Gap of a frustration-free condensate with 4 modes

N bosons with annihilators a, b, c, d have the Hamiltonian H/N, where H = B₁†B₁ + B₂†B₂ + B₃†B₃ + B₄†B₄ + B₅†B₅ + B₆†B₆ + B₇†B₇ and
B₁ = ab − ac
B₂ = ac − ad
B₃ = ac − cd
B₄ = ad − bd
B₅ = b² − cd
B₆ = bd − c²
B₇ = cd − d²
Bound the least nonzero level Δ as N → ∞.

All bounds are rounded outwards (lower ones down, upper ones up). The percentage width comes from the printed bounds.

H is a sum of positive terms hᵢⱼ, one for each pair of particles. On monomials in the creation operators it acts by differentiation, and is an integer matrix. Two particles: H = [[1,−1,0,0,0,0,0,0], [−1,3,−1,0,0,0,−1,0], [0,−1,2,0,−1,0,0,0], [0,0,0,2,0,0,−1,0], [0,0,−1,0,2,−2,0,0], [0,0,0,0,−1,2,0,0], [0,−1,0,−2,0,0,3,−2], [0,0,0,0,0,0,−1,2]] on ab,ac,ad,b²,bd,c²,cd,d²; and H = 0 on any other pair. So a pair term has norm at most 5.033.

Upper bounds. A condensate φ on which every B vanishes has zero energy. Move one boson to an eigenvector of the weighted sum of ∇B∇Bᵀ/|φ|². That state is an eigenstate of H/N up to an error of order 1/√N, so each nonzero eigenvalue x is at least Δ. For example, by amplitudes a:b:c:d,
1:0:0:0 has [[0,0,0,0], [0,1,−1,0], [0,−1,3,−1], [0,0,−1,2]], x(x³ − 6x² + 9x − 3) = 0, so Δ ≤ 0.4680.
1:1:1:1 has [[2,−1,0,−1], [−1,7,−5,−1], [0,−5,8,−3], [−1,−1,−3,5]]/4, x(8x³ − 44x² + 67x − 27) = 0, so Δ ≤ 0.6423.

Lower bounds. H² sums products of pair terms that coincide (≥ 0), share one particle (T) or are disjoint (R ≥ 0). If T + tR ≥ κH for n particles and some fixed t, averaging over the n-subsets of N particles gives T + tR(n − 3)/(N − 3) ≥ κH(N − 2)/(n − 2). For large N the left side is at most H², so Δ ≥ κ/(n − 2).

Lower bounds on Δ as n grows. Knabe's version uses only the n-particle gap ε and the pair term's norm, and the other columns are κ/(n − 2):
n | largest matrix | gap ε of H ≥ | Knabe (ε − 5.033)/(n − 2) | t = 0 | t = 1 | t = 100 | seconds
3 | 19 | 0.9095 | none | fails (≈ −0.82) | fails (≈ −0.82) | fails (≈ −0.82) | 0.02
4 | 34 | 1.236 | none | fails (≈ −0.22) | fails (≈ −0.040) | 0.238 | 0.03
5 | 55 | 1.591 | none | fails (≈ −0.041) | 0.0686 | 0.373 | 0.04
7 | 119 | 2.442 | none | 0.0309 | 0.203 | 0.455 | 0.09
10 | 285 | 3.917 | none | 0.0818 | 0.328 | 0.4653 | 0.4

So 0.4653 ≤ Δ ≤ 0.4680, a width of 0.58% of the upper bound. A worst state (uncertified) at n = 10, t = 100 has mean composition 90:7:2:1%, against 100:0:0:0% for the best condensate above.